H in a slab of width 14 and in a magnetic field of 0.6, m = −1: a short moment bootstrap, with its complete proof

An electron moves at distance r from a nucleus of charge 1 fixed at the origin. A magnetic field of strength 0.6 is parallel to z. In the symmetric gauge, and with spin left out, it adds 0.6²/8 times the squared distance from the axis, and 0.6/2 times the angular momentum about it. A hard wall confines it to −4 ≤ z ≤ 10. E is the lowest level with angular momentum −1 about the z axis. In atomic units
  H = −∇²/2 + V, with V = −1/r + 9(r² − z²)/200 − 3/10.
A large variational calculation gives E ≈ −0.068134 (computed). The task is to bound E from below without a basis set, by a proof that can be checked by hand.

The configurations are |z| ≤ r with −4 ≤ z ≤ 10. The lowest state is unique and has no nodes beyond those that its symmetry forces, so it is χ times a function of r and z, where χ = x − iy. As ∇²χ = 0, ∇²(χf) = χΔf, where Δf = ∇²f + 2∇χ·∇f/χ. Then
  |∇r|² = 1, |∇z|² = 1, ∇r·∇z = z/r, Δr = 4/r, Δz = 0.

Let ψ be the lowest state, ⟨X⟩ the mean of X with weight |ψ|², and g = ∇ ln(ψ/χ). For any function f, ⟨f(H − E)⟩ = 0, which after integrating by parts reads
  ⟨f|g|²/2 + f(V − E) − Δf/4⟩ = 0.
For any vector field Y, integrating by parts gives
  ⟨Y·g + div Y/2⟩ = 0,
where div includes the weight |χ|², so that div(h∇v) = ∇h·∇v + hΔv. Here Y and ∇f must stay bounded near the charges, have no jumps, and grow at most like a power, so that no boundary term is left. The bootstrap keeps a few of these identities, forgets that they come from a wave function, and allows any probability distribution of the configuration and of g that satisfies them. The bound is the lowest energy of any allowed distribution. An identity that this distribution already satisfies can't improve it alone. One that it violates may not either, if other distributions tie with it. To prove a bound, add the identities with multipliers, so that f and Y become sums. Completing the square in g gives
  ⟨f(V − E) − Δf/4 + div Y/2 − |Y|²/(2f)⟩ ≤ 0, provided that f ≥ 0.
So if the function in these brackets is nowhere negative with E₀ in place of E, then (E − E₀)⟨f⟩ ≥ 0, and E ≥ E₀. “Proved” means that this was verified rigorously for all configurations by Bernstein subdivision. Proved bounds are rounded outwards. Limits are for ε → 0⁺, and a vanishing probability can still add to a mean that is large there. The distributions are rounded, so they meet even the kept identities only to within about 3% of their terms.

Each round scans a list of 18 simple identities for single additions, taking each f with its matching Y. It also looks for groups, by adding all the identities up to some degree and, if they gain, dropping the least useful in turn. It sets aside additions that gain too little, are numerically doubtful, or would bring more than 6 new identities or 10 in all. Of the rest it keeps the one with the largest estimate of ln(old gap/new gap)/(n + 1), even if another has a better bound. Here n is the number of identities added, and the gap is to the computed E. Any other additions shown are picked afterwards, and only if their bounds are worse and don't nearly tie. The tests on the distributions also come afterwards, and play no part in the choice.

Start with (1) and (2):
  (1) f = 1: ⟨|g|²⟩/2 − ⟨1/r⟩ + 9⟨r² − z²⟩/200 − 3/10 − E = 0.
  (2) Y = ∇r: ⟨∇r·g⟩ + 2⟨1/r⟩ = 0.
With f = 1 and Y = 0.5∇r, E ≥ −0.43 is proved.
The allowed distribution with the lowest energy is about this one (computed), which no wave function has:
  probability 0.67 at r = 8, z = 8 (along +z), with g = −0.5∇r
  probability 0.33 at r = 2, z = 2 (along +z), with g = −0.5∇r

Round 1. Some of the candidate identities, tested on this distribution with E = −0.43:
  (3) Y = z∇z: ⟨z∇z·g⟩ + 1/2 = 0.
    Here the left side is −3.01 + 0.50 ≈ −2.51.
  (4) Y = r∇r: ⟨r∇r·g⟩ + 5/2 = 0.
    Here the left side is −3.01 + 2.50 ≈ −0.51.
  (5) Y = z²∇z: ⟨z²∇z·g⟩ + ⟨z⟩ = 0.
    Here the left side is −22.1 + 6.0 ≈ −16.1.
  (6) Y = ∇z: ⟨∇z·g⟩ = 0.
    Here the left side is −0.500.
  (7) Y = r∇z: ⟨r∇z·g⟩ + ⟨z/r⟩/2 = 0.
    Here the left side is −3.01 + 0.50 ≈ −2.51.
Adding identities to those kept so far would give (computed):
  (3) and (4): E ≥ −0.12
  (5): no gain (meaning under about 1% of what is left to gain)
  (6): no gain
  (4): no gain
  (3): E ≥ −0.24
  (7): no gain
Keep (3) and (4). The optimum is near f = 1 and Y = (0.5 + 0.209r)∇r − 0.189z∇z. To more digits, its bound is −0.115.
The search goes on, and adds identities in two more rounds. A short proof is then sought for each round in turn, from the last back, and this is the latest round that gives one. The best bound proved along the way, by Bernstein subdivision, is E ≥ −0.0766, with f = 1 + 0.007r² and Y = (0.501 + 0.169r + 0.026r²)∇r + (−0.081z − 0.03rz)∇z.

No short proof is found for E₀ = −0.12, so settle for E₀ = −0.13. Try larger and larger scales for the multipliers, rounding them to whole numbers one at a time and optimizing the rest again. The shortest proof found has f = 100 and Y = (50 + 21r)∇r − 19z∇z. Then
  Δf = 0
  div Y = 200/r + 86
  |Y|² = (50 + 21r)² − 38z²(50 + 21r)/r + 361z²
  U = f(V − E₀) − Δf/4 + div Y/2 = 4.5(r² − z²) + 26
No term of f is negative, so it remains to show that 2fU ≥ |Y|². Multiply by D = r, which is positive:
  2DU = 52r + 9r³ − 9rz²
  D|Y|² = 2500r + 2100r² − 1900z² + 441r³ − 437rz²
  N = D(2fU − |Y|²) = 2700r − 2100r² + 1900z² + 459r³ − 463rz²
First put r = 10v + w and z = 10v, with 0 ≤ v ≤ 1 and w ≥ 0. Then
  N = 27000v + 2700w − 20000v² − 42000vw − 2100w² − 4000v³ + 91400v²w + 13770vw² + 459w³
Rounding each coefficient down gives N ≥ 50Q, where
  Q = 540v + 54w − 400v² − 840vw − 42w² − 80v³ + 1820v²w + 260vw² + 9w³ = 2w(5 − 16v − 2w + 14v²)² + (1 − v)(129v + w)(2 − w)² + (1 − v)(80v² + w² + 392v³w) + 24v + 36v² + w² + 512v²w + 504v³w + 241v²w² + vw³
For the remaining configurations put r = 4 − 4v + w and z = 4v − 4, with 0 ≤ v ≤ 1 and w ≥ 0. Then
  N = 7344 − 3632v + 524w − 3968v² − 12448vw + 3408w² + 256v³ + 14624v²w − 5508vw² + 459w³
    = 1300(1 − v²)(2 − w)² + 3w(10 + 7v)(3w − 7v)² + (1 − v)(400v³ + 189w³) + 2(1 − v)²(1072 + 328v + 2247w + 200v² + 1038w²) + 4w(1 − v)³(865 + 24w)/3 + 230w/3 + 373v³w/3 + 10v²w² + 32v³w²
In the final forms, every term is a product of squares and of factors that are nonnegative in the allowed ranges, so N ≥ 0 everywhere, and E ≥ −0.13.